⁴⁵Ti in the f7/2–p3/2–p1/2–f5/2 shell model with a contact force, spin 5/2

⁴⁵Ti is modelled as two protons and three neutrons outside an inert ⁴⁰Ca core, in the finite basis of the orbits 0f7/2, 1p3/2, 1p1/2 and 0f5/2 at ε = 0, 2.1, 4 and 6.5 MeV. They interact only through the contact force −C b³ δ(r₁ − r₂), for oscillator orbitals of length b, with C = 80 MeV. Bound E, the lowest of the 3,063 levels with spin I = 5/2.

Bounds are rounded outwards (lower ones down, upper ones up). Gaps come from the printed numbers.

Some diagonal elements of the interaction V, in MeV:
f7/2–f7/2, J = 0…7: −3.89, −2.04, −0.93, −0.96, −0.45, −0.91, −0.23, −1.59
f7/2–p3/2, J = 2…5: −0.75, −0.83, −0.07, −1.46 (T = 0) and −1.13, 0, −0.35, 0 (T = 1)
p3/2–p3/2, J = 0…3: −2.88, −1.73, −0.58, −1.73
Between J = 0 pairs in f7/2, p3/2, p1/2, f5/2, V ≈ [−3.89, −1.55, −1.10, −3.37; −1.55, −2.88, −2.04, −1.34; −1.10, −2.04, −1.44, −0.95; −3.37, −1.34, −0.95, −2.92].

Average over all determinants of protons (f7/2)², neutrons (f7/2)³. Pair counts times means of the unrounded V, isospin 0 then 1, are 3.375·(−1.297) + 6.625·(−0.556) for f7/2–f7/2. With Σε = 0, this centroid, taken without regard to spin, is −8.06.

H is the sum over 10 pairs of V + (ε₁ + ε₂)/4, whose lowest eigenvalues, with their (J, T), are at least −7.196 (0, 1), −7.060 (1, 0), −2.515 (3, 0) and −2.286 (2, 1). So E ≥ 10·(−7.196) ≥ −71.96. By Sasaki's bound one pair state holds at most (5 − 1)/2 = 2 pairs, so filling the multiplets gives E ≥ 6·(−7.196) + 4·(−7.060) ≥ −71.42.

Minimizing ⟨H⟩ over two-body density matrices that obey necessary conditions gives a lower bound. Coupled to good angular momentum, the matrix has 195 entries, with ⟨I²⟩ = 35/4 (which fixes the spin only on average) and ⟨T²⟩ ≥ 3/4. D, Q and G require ⟨O†O⟩ ≥ 0 for O = aa, a†a† and a†a, and T1 and T2 require ⟨O†O + OO†⟩ ≥ 0 for a†a†a† and a†a†a, in blocks labelled by the rank and isospin of O. Where a row's optimum clearly violates a block not yet imposed, one is named.
conditions | blocks, largest size | E ≥ | gap | violated eigenvalue | time
D | 14, 8 | −53.25 | 350% | G(1, 0): −0.37 | 40 ms
DQ | 28, 8 | −53.25 | 350% | G(1, 0): −0.37 | 80 ms
DG | 30, 13 | −27.12 | 90% | T2(3/2, 1/2): −0.037 | 0.1 s
DQG | 44, 13 | −27.12 | 90% | T2(3/2, 1/2): −0.037 | 0.2 s
+T1 | 63, 61 | −27.12 | 90% | T2(3/2, 1/2): −0.037 | 2 s
+T2 | 84, 183 | −24.60 | 65% | – | 33 s
From above, diagonalization (18,045 states, 2 s) gives −18.11. So −24.60 ≤ E ≤ −18.11 MeV, with the lower bound from the +T2 row, whose own certificate isn't printed. Gaps to that upper bound are shares of 10.05 MeV, the trial state's gain below the centroid.

In the trial state, the DQG certificate's squares make up its gap of 9.01 MeV (G 77%, D 23%). Of its 16 G blocks, these matter most. Listed, from unrounded values, are the lowest eigenvalue at the DQ optimum, the MeV lost if the block is dropped, its squares' value in the trial state, and the main transitions in its leading square.
block | eigenvalue | loss | value | transitions
(1, 0) | −0.37 | 3.2 | 0.59 | 45% f5/2→f7/2, 25% f5/2→f5/2, 11% p1/2→p3/2
(3, 0) | −0.29 | 1.5 | 2.16 | 41% f5/2→f5/2, 34% f7/2→f7/2, 17% f5/2→f7/2
(5, 0) | −0.19 | 1.1 | 1.63 | 38% f5/2→f7/2, 32% f7/2→f7/2, 24% f5/2→f5/2
(1, 1) | −0.20 | 0.82 | 1.05 | 40% f5/2→f7/2, 14% f7/2→f7/2, 12% p3/2→p3/2
(2, 0) | −0.27 | 0.66 | 0.74 | 29% p3/2→f7/2, 27% f5/2→p1/2, 18% p1/2→f5/2
(4, 0) | −0.25 | 0.35 | 0.74 | 41% f5/2→p3/2, 19% p1/2→f7/2, 16% p3/2→f5/2

The orbits' occupations (uncertified), and the number of pairs in the fullest J = 0 isotriplet:
optimum | f7/2 | p3/2 | p1/2 | f5/2 | pairs
DQ | 2.85 | 1.02 | 0.46 | 0.67 | 6.00
DQG | 3.40 | 0.80 | 0.26 | 0.54 | 2.03
+T1 | 3.40 | 0.80 | 0.26 | 0.54 | 2.03
+T2 | 3.62 | 0.67 | 0.21 | 0.50 | 1.71
diagonalization | 4.08 | 0.49 | 0.13 | 0.31 | 0.90

The lowest level of each of these spins, with the same H, has these two lower bounds and upper bound:
I | DQG | +T2 | E ≤
1/2 | −27.46 | −24.81 | −16.78
3/2 | −27.34 | −24.80 | −18.31
5/2 | −27.12 | −24.60 | −18.11
7/2 | −26.77 | −24.25 | −20.08
9/2 | −26.30 | −23.75 | −16.34
11/2 | −25.70 | −23.06 | −16.84
13/2 | −24.97 | −22.16 | −14.95
These figures can't order I = 1/2, 3/2, 5/2, 9/2, 11/2 or 13/2 against I = 7/2.